Thermal correlation of the spin-½ transverse-field Ising antiferromagnet on the hexagonal diamond lattice at T = 6

The infinite hexagonal diamond lattice has sites A, B, C and D in each cell (x,y,z). The bonds are A–B, A–B(−1,0,0), A–B(0,−1,0), A–D(0,0,−1), B–C, C–D, C–D(1,0,0), C–D(0,1,0) and their translates, where a bare letter means cell 0. Each site has Pauli matrices X, Y, Z, and H is the sum of XᵢXⱼ over bonds and −(1/2) Zᵢ over sites. Bound ⟨X₁X₂⟩, where spin 1 is on A and spin 2 is on B, in any equilibrium state at temperature T = 6 that has all of H's symmetries.

Bounds are rounded outwards (lower ones down, upper ones up), unless marked "about". Gaps come from the printed numbers.

In equilibrium no local operator a can lower the free energy, which gives the energy–entropy balance ⟨a†[H,a]⟩/T ≥ ⟨a†a⟩ ln(⟨a†a⟩/⟨aa†⟩). The right side is convex, and so at least its tangent (1 + t)⟨a†a⟩ − c⟨aa†⟩ whenever c ≥ eᵗ.

Number the nearby sites 3 = B(−1,0,0), 4 = B(0,−1,0), 5 = D(0,0,−1), 6 = A(1,0,0), 7 = A(0,1,0), 8 = C. Then [H, X₁] = −iY₁ and [H, Z₁] = −2iY₁X₂ − 2iY₁X₃ − 2iY₁X₄ − 2iY₁X₅, and so on. Symmetry, with complex conjugation, reduces the averages needed below to m₁ = ⟨X₁X₂⟩, m₂ = ⟨Y₁Y₂⟩, m₃ = ⟨Z₁Z₂⟩, m₄ = ⟨X₁X₅⟩, m₅ = ⟨X₂X₃⟩, m₆ = ⟨X₂X₅⟩ and m₇ = ⟨Z₁⟩. Each inequality is scaled to whole numbers.

For a lower bound:
a = X₁X₂ + Y₁Y₂ − Z₁Z₂ has ⟨a†a⟩ = 3 + 2m₁ + 2m₂ − 2m₃, ⟨aa†⟩ = 3 + 2m₁ + 2m₂ − 2m₃ and ⟨a†[H,a]⟩ = −16m₁ − 8m₄ − 16m₅ − 8m₆, and with t = 0, c = 1 gives −2m₁ − m₄ − 2m₅ − m₆ ≥ 0.
a = Z₂ − iX₁Y₂ has ⟨a†a⟩ = 2 − 2m₁, ⟨aa†⟩ = 2 + 2m₁ and ⟨a†[H,a]⟩ = 4 − 12m₁ − 4m₄ + 8m₅ + 4m₆ + 2m₇, and with t = 3/2, c = 9/2 gives 14 + 36m₁ − 2m₄ + 4m₅ + 2m₆ + m₇ ≥ 0.
Added with weights 2, 1, these make 14 + 32m₁ − 4m₄ + m₇ ≥ 0. As no m exceeds 1 in size, m₁ ≥ −19/32, about −0.594.

For an upper bound:
a = X₁X₂ + Y₁Y₂ + Z₁Z₂ has ⟨a†a⟩ = 3 − 2m₁ − 2m₂ − 2m₃, ⟨aa†⟩ = 3 − 2m₁ − 2m₂ − 2m₃ and ⟨a†[H,a]⟩ = −16m₁ − 8m₄ + 16m₅ + 8m₆, and with t = 0, c = 1 gives −2m₁ − m₄ + 2m₅ + m₆ ≥ 0.
a = −iY₂ − X₁Z₂ − iY₁ − Z₁X₂ has ⟨a†a⟩ = 4 + 4m₁ + 4m₂ − 4m₃, ⟨aa†⟩ = 4 − 4m₁ + 4m₂ + 4m₃ and ⟨a†[H,a]⟩ = −8 − 24m₁ − 8m₂ + 8m₃ − 8m₄ − 16m₅ − 8m₆, and with t = 1/8, c = 17/15 gives −39 − 391m₁ − 39m₂ + 311m₃ − 40m₄ − 80m₅ − 40m₆ ≥ 0.
a = −iY₂ − X₁Z₂ + iY₁ + Z₁X₂ has ⟨a†a⟩ = 4 + 4m₁ − 4m₂ + 4m₃, ⟨aa†⟩ = 4 − 4m₁ − 4m₂ − 4m₃ and ⟨a†[H,a]⟩ = −8 − 24m₁ + 8m₂ − 8m₃ − 8m₄ − 16m₅ − 8m₆ + 8m₇, and with t = 1/8, c = 17/15 gives −39 − 391m₁ + 39m₂ − 311m₃ − 40m₄ − 80m₅ − 40m₆ + 40m₇ ≥ 0.
Added with weights 76, 1, 1, these make −78 − 934m₁ − 156m₄ − 8m₅ − 4m₆ + 40m₇ ≥ 0. As no m exceeds 1 in size, m₁ ≤ 65/467, about 0.139.

Imposing this for every a on k connected sites, at 12 equally spaced t up to ±0.6875, with stationarity and positive density matrices on k + 1 sites, is a semidefinite program. Gaps are relative to the size of the last interval's midpoint, −0.228.
k | shapes of k sites | unknown averages | m₁ ≥ | m₁ ≤ | gap | time
1 | 1 | 7 | −1.000 | 0.333 | 585% | 0.09 s
2 | 2 | 25 | −0.479 | −0.051 | 188% | 0.3 s
3 | 2 | 220 | −0.357 | −0.098 | 114% | 3 s

At k = 3, the range is [−0.986, 0.986] without the balance inequalities, [−0.985, −0.094] with only the negative t, [−0.358, −0.086] with only the positive t, and [−0.423, −0.097] with four t up to ±0.5625. Leaving out stationarity gives [−0.362, −0.096]. At other temperatures, with the t spaced to suit, it is [−0.048, −0.037] at T = 24, [−0.111, −0.066] at T = 12, [−0.985, −0.111] at T = 3 and [−0.985, −0.085] at T = 3/2.